Four electrons in a box, in one dimension

Four electrons (ħ = m = 1) move in the continuum between hard walls at x = ±5. They have the softened Coulomb repulsion w(r) = 2/√(r² + 1). E is the lowest singlet, and E′ the lowest triplet.

Bounds, including those on w, one-electron levels and Onsager's cost, are rounded outwards (lower ones down, upper ones up). Gaps and the percentage recovered come from the printed numbers.

The lowest one-electron levels are:
orbital | free wavenumber | energy | certified at least
1 | (1/10)π | 0.049 | 0.049
2 | (1/5)π | 0.197 | 0.197
3 | (3/10)π | 0.444 | 0.444
4 | (2/5)π | 0.790 | 0.789
5 | (1/2)π | 1.234 | 1.233
6 | (3/5)π | 1.777 | 1.776
Dropping w gives E ≥ 2 × 0.049 + 2 × 0.197 = 0.492, and w ≥ w(10) ≥ 0.199 for each of six pairs raises that to 1.686.

Onsager: w is positive definite, so the four electrons with countercharges 0.9, 0.9, 0.9 and 0.9 at −3.5, −1.5, 1.5 and 3.5 have energy ≥ 0, self-terms included. In place of their repulsion, v gains 0.9w(|x + 3.5|) + 0.9w(|x + 1.5|) + 0.9w(|x − 1.5|) + 0.9w(|x − 3.5|), at a cost of ½(4 + 0.9² + 0.9² + 0.9² + 0.9²)w(0) + 1.62w(2) + 0.81w(3) + 1.62w(5) + 0.81w(7) ≤ 10.066. The new levels give E ≥ 2 × 3.284 + 2 × 3.413 − 10.066 = 3.328, recovering 65% of w's effect (about 4.34).

A preliminary trial state gives E ≤ 4.85. Bazley's inequality w ≥ P[P(w + c)⁻¹P]⁻¹P − c holds for any projection P and shift c > 0. If P keeps the orbital products with energy under the cutoff 4.85 + 6c, all others stay at or above 4.85, and a finite matrix gives the bound. Projected singly, the pairs in the orbitals (1,1,2,2), even or odd under exchange, would trade means for harmonic means:
pair | number | ⟨w⟩ | 1/⟨1/(w + 0.3)⟩ − 0.3
(1,1) even | 1 | 1.081 | 0.893
(1,2) odd | 3 | 0.908 − 0.324 ≈ 0.584 | 0.527
(1,2) even | 1 | 0.908 + 0.324 ≈ 1.232 | 1.065
(2,2) even | 1 | 0.936 | 0.683
First order is about 0.492 + 1.081 + 3 × 0.584 + 1.232 + 0.936 ≈ 5.493. The cutoff 6.65 keeps 334 singlets and gives 4.834. The best trial state's main configurations in the first eight orbitals have these uncertified weights.
orbitals | energy | in that matrix's lowest state | in the best trial state
(1,1,2,2) | 2 × 0.049 + 2 × 0.197 = 0.492 | 0.5234 | 0.5232
(1,2,2,3) | 0.049 + 2 × 0.197 + 0.444 = 0.887 | 0.1943 | 0.1939
(1,1,2,4) | 2 × 0.049 + 0.197 + 0.789 = 1.084 | 0.0907 | 0.0906
(1,1,3,3) | 2 × 0.049 + 2 × 0.444 = 0.986 | 0.0317 | 0.0318
(1,2,2,5) | 0.049 + 2 × 0.197 + 1.233 = 1.676 | 0.0311 | 0.0310
(1,2,3,4) | 0.049 + 0.197 + 0.444 + 0.789 = 1.479 | 0.0271 | 0.0271
(1,1,2,6) | 2 × 0.049 + 0.197 + 1.776 = 2.071 | 0.0187 | 0.0187
all others | – | 0.0830 | 0.0837

Rayleigh–Ritz gives upper bounds, and gaps are relative to w's effect, 4.34.
c | cutoff | states | lower | upper | gap | time
0.3 | 6.65 | 334 | 4.83435 | 4.83517 | 0.019% | 0.24 s
1 | 10.85 | 966 | 4.834887 | 4.834987 | 0.0023% | 1.2 s
So 4.834887 ≤ E ≤ 4.834987. The trial state has ⟨Σw⟩ ≈ 3.96 and largest natural occupations 1.815, 1.792, 0.246, 0.133.

The same method encloses the other states.
state | bound without w | main orbitals and weight | lower | upper | minus E
lowest triplet | 0.739 | (1,1,2,3), 56% | 4.97260 | 4.97273 | [0.137613, 0.137843]
lowest quintet | 1.479 | (1,2,3,4), 84% | 5.266620 | 5.266642 | [0.431633, 0.431755]
The ratio of the quintet's excitation energy to the triplet's lies in [3.1313, 3.1375].

Other repulsions give:
w | E | E′ − E
0.2/√(r² + 1) | [0.98217, 0.98222] | [0.22876, 0.22886]
0.5/√(r² + 1) | [1.68063, 1.68075] | [0.20915, 0.20939]
1/√(r² + 1) | [2.78167, 2.78184] | [0.18280, 0.18339]
3/√(r² + 1) | [6.75750, 6.75785] | [0.10134, 0.10233]